Extinction rate of a population with infection, pair annihilation and coalescence

Each site of an infinite chain is empty (0) or holds a particle (1). Strings of adjacent sites change as follows:
1 → 0 at rate 1
10 → 11 and 01 → 11 at rate 1.5 each
11 → 00 at rate 1
11 → 10 and 11 → 01 at rate 2 each
Bound the gap α above the empty state: the supremum of the rates at which the mean particle number decays exponentially from every finite start.

Bounds are rounded outwards (lower ones down, upper ones up). The percentage width comes from the printed bounds.

Let [w] count the occurrences of a pattern w, with * for any site, and let a prime denote the expected rate of change. Empty sites can be eliminated, as in [10] = [1] − [11]. Then
[1]′ = 2[1] − 9[11]
[11]′ = 3[1] − 10[11] + 3[1*1] − 9[111]
[1*1]′ = 3[11] − 2[1*1] − 9[111] + 3[1**1] − 4.5[1*11] − 4.5[11*1]
[111]′ = 3[11] + 3[1*1] − 19[111] + 1.5[1*11] + 1.5[11*1] − 9[1111]

Lower bounds. These equations need not close. It is enough to find a combination F, at least a multiple of the particle number, with F′ ≤ −γF in every finite configuration; then α ≥ γ.
- F = [1] has F′ = 2[1] − 9[11]. On the configurations 1, 11, 101, 111, 1001, 1011, 1101, 1111, −F′/F is −2.00, 2.50, −2.00, 4.00, −2.00, 1.00, 1.00, 4.75. In general −F′ + 2F = 9[11] ≥ 0, which does not show decay.
- F = 20[1] − 11[11] = 9[1] + 11[01] has F′ = 7[1] − 70[11] − 33[1*1] + 99[111]. On the configurations 1, 11, 101, 111, 1001, 1011, 1101, 1111, −F′/F is −0.35, 1.93, 0.48, 1.39, −0.35, 1.67, 1.67, 1.06. In general −F′ + 0.35F = 0.15[11] + 66[011] + 33[101] ≥ 0, which does not show decay.
- F = 50[1] − 43[11] − 3[1*1] + 19[111] = 23[1] + 8[01] + 3[001] + 16[010] has F′ = −29[1] + 28[11] − 66[1*1] + 53[111] − 9[1**1] + 42[1*11] + 42[11*1] − 171[1111]. On the configurations 1, 11, 101, 111, 1001, 1011, 1101, 1111, −F′/F is 0.58, 0.53, 1.28, 0.55, 0.67, 0.88, 0.88, 1.50. In general −F′ − 0.52F = 0.18[1] + 2.82[010] + 1.56[101] + 1.86[111] + 33[0101] + 9[1001] + 33[1010] + 96[1111] ≥ 0, so α ≥ 0.52.

Upper bounds. Ending the process once its particles span more than 3 sites only speeds the decay. The shapes 1, 11, 101, 111 then have the generator G = [[−4,3,0,0], [6,−10,0,3], [2,0,−8,3], [2,6,5,−16]]. The vector f = (28, 26, 17, 20) has −Gf = (34, 32, 20, 23) ≤ 1.24f, so α ≤ 1.24. Widths 2, 4, 6, 9, 12 with f optimized give 1.81, 0.983, 0.803, 0.733, 0.7171 (the last in 5 s).

An F with F′ ≥ −γF likewise gives α ≤ γ. Linear programs over the patterns up to each length, verified in integers, give:
length | α ≥ | α ≤ | seconds
1 | fails (≈ −2.0) | 7.00 | 0.2
2 | fails (≈ −0.35) | 2.89 | 0.2
3 | 0.565 | 1.59 | 0.2
4 | 0.666 | 1.08 | 0.2
5 | 0.701 | 0.875 | 0.3
6 | 0.7096 | 0.795 | 0.4
8 | 0.7125 | 0.739 | 6

So 0.7125 ≤ α ≤ 0.7171, a width of 0.64% of the upper bound. Of the lengths tried, 3 is the first to prove exponential extinction.